How much frustration a ferromagnet on the maple-leaf lattice with the short diagonals of its hexagons survives, J = (J₁, −1, −1, −1)

Spins 1/2 sit on the infinite maple-leaf lattice with the short diagonals of its hexagons. Its 2D cell has six sites (A1 to A6), and A2(0,1) is A2 shifted by (0,1) cells. Each cell's 21 bonds form four symmetry classes:
class 1, J₁ > 0: A1–A2(0,1), A1–A5(−1,0), A2–A5(−1,−1), A3–A4(0,1), A3–A6(1,1), A4–A6(1,0) (making triangles)
class 2, J₂ = −1: A1–A4(−1,0), A2–A3(0,−1), A5–A6(1,1) (making dimers)
class 3, J₃ = −1: A1–A3, A1–A6, A2–A4, A2–A6, A3–A5, A4–A5 (making hexagons)
class 4, J₄ = −1: A1–A2, A1–A5, A2–A5, A3–A4, A3–A6, A4–A6 (short diagonals, making triangles)
H = Σ J Sᵢ·Sⱼ counts each bond once, with ħ = 1. Bound J₁*, the largest J₁ at which the fully polarized state is a ground state.

Bounds, including the single magnon's threshold, are rounded outwards (lower ones down, upper ones up). Gaps and percentages come from the printed bounds, but the figure after “at least” is the exact difference, rounded down.

Let p₁, p₂, p₃, p₄ average the singlet projector Π = 1/4 − S·S by class. A cell's energy exceeds the polarized state's by −6J₁p₁ + 3p₂ + 6p₃ + 6p₄. Three spins obey aΠ₁₂ + bΠ₂₃ ≥ Π₁₃/(1/a + 1/b) for a, b > 0, like conductances in series. The path A1–A3–A2(0,1) spans a class-1 bond. Sharing each ferromagnetic coupling among that path's symmetry copies gives 1/2 to its one class-2 bond and 1 to its one class-3 bond. So J₁* ≥ 1/(2 + 1) = 1/3.

To test magnons of long wavelength, tilt the spins by small angles proportional to u = 0, 1, 1, 2, 2, 0 on A1, A2, A3, A4, A5, A6, growing by 0 and 9 per cell along the axes. A bond's Π is then proportional to (Δu)², and by class Σ(Δu)² is 2 × 2² + 2 × 8² + 2 × 10² = 336, 2² + 7² + 9² = 134, 4 × 1² = 4 and 4 × 1² + 2 × 2² = 12. So J₁* ≤ (134 + 4 + 12)/336 = 25/56 < 0.447.

Each of these optimized states lies below the polarized one for J₁ over its entry, by interval arithmetic.
state | J₁* ≤
one magnon, with Bloch phases (120°, 120°) per cell | 0.423
18 unentangled spins, repeated by (1,2) (1,−1), with p₁ = 0.38 | 0.423
one 16-site and one 2-site cluster, repeated by (1,2) (1,−1), with p₁ = 0.40 | 0.399
one 16-site and one 2-site cluster joined by three 4-site gates, repeated by (1,2) (1,−1), with p₁ = 0.40 | 0.395
A search for compact bound states of two, three or four magnons found none that beats one magnon.

Spread the coefficients of −6J₁p₁ + 3p₂ + 6p₃ + 6p₄ over a cluster to make an operator W, perhaps with added terms whose weights cancel over equivalent places. If W ≥ 0, then summing its symmetry copies shows that no state lies below the polarized one, so J₁* ≥ J₁. Here are six of 50 clusters tried with tuned weights, each the best trade-off of bound and simplicity in its size range, except III, picked as a weaker contrast:
I, A1 with five of its seven neighbours: A1, A4(−1,0), A5(−1,0), A2(0,1), A3, A6
II, a triangle with five of its eleven neighbours: A1, A3, A2(0,1), A5(−1,0), A4(0,1), A6(0,1), A4(−1,0), A6
III, a square with six of its twelve neighbours: A1, A2, A4, A3, A5, A6, A1(1,0), A4(−1,0), A2(0,1), A3(0,−1)
IV, a triangle with eight of its eleven neighbours: A1, A3, A2(0,1), A5(−1,0), A4(0,1), A6(0,1), A4(−1,0), A6, A5, A6(1,1), A4
V, a class-3 bond with its nine neighbours and two further sites: A1, A3, A6, A5, A2, A4, A2(0,1), A5(−1,0), A4(−1,0), A4(0,1), A6(1,1), A6(0,1), A2(−1,0)
VI, A1 with its seven neighbours and six further sites: A1, A4(−1,0), A5(−1,0), A2(0,1), A3, A6, A2, A5, A4, A6(0,1), A4(0,1), A3(−1,0), A6(1,1), A5(−1,−1)
The table has the best J₁ at which a search by Newton's method certified each, to 0.001, with the number of free weights in brackets.
cluster | sites | equal weights | tuned weights | added pair terms | added four-site terms | gap relative to 0.395 | seconds
I | 6 | 0.182 | 0.343 (6) | 0.345 (7) | 0.347 (10) | 12% | 0.4
II | 8 | 0.325 | 0.351 (11) | 0.353 (18) | not run | 11% | 0.6
III | 10 | 0.319 | 0.333 (6) | 0.333 (13) | not run | 16% | 1
IV | 11 | 0.203 | 0.361 (19) | 0.363 (36) | not run | 8.1% | 14
V | 13 | 0.187 | 0.363 (25) | 0.367 (56) | not run | 7.1% | 48
VI | 14 | 0.202 | 0.365 (28) | 0.368 (64) | not run | 6.8% | 65

At J₁ = 0.35, number the sites of II from 1 to 8 and share out these weights evenly:
Π, class 1, total −2.1: −0.5 over 1–3; −0.2 over 1–4; −0.7 over 2–5; −0.5 over 3–4; −0.2 over 7–8
Π, class 2, total 3: 0.6 over 1–7; 1.7 over 2–3; 0.7 over 4–6
Π, class 3, total 6: 1.7 over 1–2; 0.3 over 1–8; 1.7 over 3–5; 1.5 over 3–6; 0.8 over 4–7
Π, class 4, total 6: 4.2 over 2–8; 1.8 over 5–6
Interval Cholesky factorization proves W ≥ 0.0016 outside the polarized multiplet, where it vanishes, so J₁* ≥ 0.35. The table's 0.351 comes from a separate certificate at that J₁, with the weights tuned to seven decimals.

The best lower bound is the table's entry for VI with added pair terms, whose certificate isn't printed. So 0.368 ≤ J₁* ≤ 0.395. Cluster VI closes 56% of the distance from 1/3 to 0.395. The softest single magnon found would put the threshold at 0.423, which the state of one 16-site and one 2-site cluster joined by three 4-site gates proves too high by at least 0.027.